C–D stretches of 1,3-cyclobutanedione, deuterated, with 3 quanta

In 1,3-cyclobutanedione (SMILES O=C1CC(=O)C1), take 2 C–D bonds that share their C atom (with D in place of H), namely those of one CD₂ group, and no other motion. With Δrᵢ a bond's extension and Morse parameters a = 1.93 Å⁻¹, let xᵢ = aᵢΔrᵢ ∈ ℝ, pᵢ = −i∂/∂xᵢ and yᵢ = 1 − exp(−xᵢ). Masses, angles and B3LYP/def2-SVP force constants, rounded, give in cm⁻¹

H = 36.4(p₁² + p₂²) − 3.26p₁p₂ + 35400(y₁² + y₂²) + 330y₁y₂.

With eigenvalues E₀ ≤ E₁ ≤ … counted by multiplicity, enclose the cluster E₆ to E₉, in which the bonds share 3 quanta. All claims are about this model, not about experiment.

Bounds, including derived ones and the highest Ritz value, are rounded outwards (lower ones down, upper ones up), and the fraction paid for each cross term is rounded up. Percentages come from the printed numbers.

Uncoupled, the Morse levels are 2270.295(v + ½) − 36.4(v + ½)². In products of those states the cluster's diagonal energies are 8626.8 for |30⟩, |03⟩; 8773.1 for |21⟩, |12⟩. Moving one quantum gives elements such as ⟨30|H|21⟩ = −71.3 and ⟨21|H|12⟩ = −82.4; for harmonic bonds 1 and 2 with a single quantum it would be −1.63·31.19 + 165/31.19 = −45.5, where 31.19 is √(35400/36.4). The eigenvalues of this block are the usual local-mode estimate, and are not bounds.

To count levels, pay for each cross term out of its two squares (2|ab| ≤ a² + b²). That leaves 0.955 of the pᵢ² terms and 0.995 of the yᵢ² terms, so H is at least a sum of Morse oscillators with levels 2213.072(v + ½) − 34.762(v + ½)². It gives E₆ ≥ 8417.7, which is 158 too low. But it has just 10 states with at most 3 quanta, and the lowest of the others, |04⟩, proves E₁₀ ≥ 10352.7.

That is 1477 above the highest Ritz value in those 10 products, 8875.79, so Temple's inequality, with that Ritz vector's variance, gives E₉ ≥ 8865.25. For the other levels it would divide by spacings inside the cluster. Lehmann's method needs only the outer gap: if (H − λ)(H − 10352.7) is negative on a j-dimensional space, then E_(10−j) > λ. The table gives the distance between Lehmann's and Ritz's bounds before rounding (but with their floating-point margins), for three levels and for the widest in the cluster, which is also given relative to the cluster's spread of 296.

quanta in the basis | functions | E₀ | E₆ | E₉ | widest | widest/spread | time
≤ 3 | 10 | 0.0012 | 7.4 | 11 | 11 | 3.7% | 20 ms
≤ 5 | 21 | 8.4×10⁻⁶ | 1.3 | 0.45 | 1.3 | 0.44% | 20 ms
≤ 7 | 36 | 2.2×10⁻⁷ | 0.0089 | 0.0091 | 0.011 | 0.0037% | 20 ms
≤ 9 | 55 | 1.2×10⁻⁷ | 0.00018 | 0.00020 | 0.00026 | 8.8×10⁻⁵% | 30 ms

The best enclosures are 2251.50031 ≤ E₀ ≤ 2251.50032 and the following. The last column is the Ritz state's weight on products with all quanta in one bond, uncertified.

level | enclosure | block's eigenvalue | which is | weight
E₆ | [8575.76432, 8575.76451] | 8578.40 | too high | 0.70
E₇ | [8604.99254, 8604.99279] | 8607.67 | too high | 0.93
E₈ | [8736.12156, 8736.12183] | 8738.97 | too high | 0.30
E₉ | [8872.03621, 8872.03642] | 8874.62 | too high | 0.07

The same calculation encloses the lower clusters. The lowest 2 levels of a cluster span [86.776, 86.777] with 1 quantum, [57.899, 57.900] with 2 and [29.228, 29.229] with 3. So for these C–D bonds the span provably shrinks from 1 to 3 quanta.

Gaps and ratios use the printed bounds unless stated. Intermediate decimals and uncertified values are each rounded from full precision.